The order of the low levels of He₂H₂⁴⁺ (60° rhombus, R = 0.8 bohr)

Two electrons move in the continuum around fixed nuclei: H(1), He(1), H(2) and He(2) go round a rhombus of side R, whose angle at H(1) is 60°, where R = 0.8. In atomic units Ĥ = h₁ + h₂ + 1/r₁₂, with h = −∇²/2 − 1/r_H(1) − 2/r_He(1) − 1/r_H(2) − 2/r_He(2). Energies omit the nuclear repulsion, 4·2/0.8 + 4/0.8 + 1/1.386 ≈ 15.722. The point group is D2h, with H(1) at (0.69, 0, 0), He(1) at (0, 0.40, 0), H(2) at (−0.69, 0, 0) and He(2) at (0, −0.40, 0). Levels are numbered 1¹Ag, 2¹Ag, … in each sector. How much of their order can be proved?

Bounds are rounded outwards (lower ones down, upper ones up). Gaps come from the printed numbers.

The states of h below −0.84 are counted by the eigenvalues above 1 of its Birman–Schwinger kernel. Expanding that in 2024 Sturmians, with a bound on the rest, shows that eigenvalue number 31 is at most 0.95, so there are only 30: 8×ag + 5×b₂u + 5×b₃u + 5×b₁u + 2×b₁g + 2×b₂g + 2×b₃g + au. Gaussian orbitals |i⟩ approximate those, and 3×ag + b₁g + b₂g + b₃g + b₁u + b₂u more allow for correlation. Bounds on their residuals prove h ≥ Σ eᵢ|i⟩⟨i| − 0.84(1 − P), where P projects on all 38. These are the main ones used below, with their radius about the centre of charge, their mean inverse distance from each kind of centre (which shows where they sit) and their e:

orbital | √⟨r²⟩ | ⟨1/r_H(1)⟩ | ⟨1/r_He(1)⟩ | e
1ag | 0.646 | 1.36 | 1.97 | −7.494
1b₂u | 0.937 | 1.02 | 1.65 | −4.503
1b₃u | 1.06 | 1.39 | 1.09 | −4.143
1b₁u | 1.21 | 0.89 | 1.00 | −3.431
2ag | 1.7 | 0.76 | 0.85 | −2.867
3ag | 1.7 | 0.82 | 0.75 | −2.189
1b₁g | 1.9 | 0.67 | 0.68 | −2.039
2b₂u | 2.3 | 0.53 | 0.68 | −1.974

Without repulsion a configuration has its bare energy, the sum of its e. A state with an electron outside P is only known to lie above −7.494 − 0.84 = −8.334, a ceiling on every bound from these orbitals. Bazley's projection restores part of the repulsion: by Cauchy–Schwarz, 1/r₁₂ is at least the operator that is (Q r₁₂ Q)⁻¹ on a set Q of configurations and 0 elsewhere, so that replacement lowers every level. Here Q holds all 1444 products, and the true Ĥ in the same space gives upper bounds (31 s). Each gap is relative to the level's distance below the one-electron ion at −7.493.

level | leading configuration (uncertified) | its bare energy | lower | upper | gap
1¹Ag | (1ag)² 98% | −7.494 − 7.494 = −14.988 | −13.602 | −13.506 | 1.6%
1³B₂u | 1ag 1b₂u 99% | −7.494 − 4.503 = −11.997 | −11.076 | −11.054 | 0.62%
1³B₃u | 1ag 1b₃u 99% | −7.494 − 4.143 = −11.637 | −10.787 | −10.745 | 1.3%
1¹B₂u | 1ag 1b₂u 96% | −7.494 − 4.503 = −11.997 | −10.688 | −10.586 | 3.3%
1¹B₃u | 1ag 1b₃u 97% | −7.494 − 4.143 = −11.637 | −10.573 | −10.443 | 4.4%
1³B₁u | 1ag 1b₁u 98% | −7.494 − 3.431 = −10.925 | −10.107 | −10.090 | 0.65%
1¹B₁u | 1ag 1b₁u 96% | −7.494 − 3.431 = −10.925 | −9.965 | −9.921 | 1.8%
1³Ag | 1ag 2ag 98% | −7.494 − 2.867 = −10.361 | −9.711 | −9.695 | 0.73%
2¹Ag | 1ag 2ag 94% | −7.494 − 2.867 = −10.361 | −9.612 | −9.568 | 2.1%
2³Ag | 1ag 3ag 95% | −7.494 − 2.189 = −9.683 | −9.050 | −9.020 | 2.0%
3¹Ag | 1ag 3ag 93% | −7.494 − 2.189 = −9.683 | −9.041 | −9.008 | 2.2%
2³B₂u | 1ag 2b₂u 96% | −7.494 − 1.974 = −9.468 | −8.962 | −8.946 | 1.1%
1³B₁g | 1ag 1b₁g 95% | −7.494 − 2.039 = −9.533 | −8.948 | −8.925 | 1.6%
1¹B₁g | 1ag 1b₁g 94% | −7.494 − 2.039 = −9.533 | −8.944 | −8.918 | 1.8%

The same calculation puts every other level at −8.915 or above, so exactly 7·1 + 7·3 = 28 states lie lower, counting each level's spin and spatial degeneracy. The proved order is 1¹Ag < 1³B₂u < 1³B₃u < 1¹B₂u < 1¹B₃u < 1³B₁u < 1¹B₁u < 1³Ag < 2¹Ag < {2³Ag, 3¹Ag} < {2³B₂u, 1³B₁g, 1¹B₁g}, with chains of overlapping enclosures in braces. Within braces, 2³B₂u lies below 1¹B₁g. Repulsion puts 1³B₃u below 1¹B₂u, although 1ag 1b₃u starts 0.360 above 1ag 1b₂u.

Separate Temple–Lehmann bounds with correlated Gaussians narrow 1¹Ag to [−13.5150283, −13.5150051], 1³B₂u to [−11.0565980, −11.0565209] and 1³B₃u to [−10.7505963, −10.7505184].

Where one configuration makes up at least half of both a triplet and a singlet of the same symmetry, the best of these enclosures test Hund's rule. The means are those of the pure configuration in each spin:

configuration | levels | ⟨r₁₂⟩ | ⟨1/r₁₂⟩ | singlet − triplet | lower level
1ag 1b₂u | 1³B₂u, 1¹B₂u | 1.20, 0.883 | 0.965, 1.53 | [0.3685209, 0.4705980] | triplet
1ag 1b₃u | 1³B₃u, 1¹B₃u | 1.27, 1.03 | 0.912, 1.27 | [0.1775184, 0.3075963] | triplet
1ag 1b₁u | 1³B₁u, 1¹B₁u | 1.35, 1.19 | 0.866, 1.10 | [0.125, 0.186] | triplet
1ag 2ag | 1³Ag, 2¹Ag | 1.67, 1.63 | 0.693, 0.861 | [0.083, 0.143] | triplet
1ag 3ag | 2³Ag, 3¹Ag | 1.70, 1.68 | 0.701, 0.758 | [−0.021, 0.042] | undecided
1ag 1b₁g | 1³B₁g, 1¹B₁g | 1.83, 1.82 | 0.645, 0.681 | [−0.019, 0.030] | undecided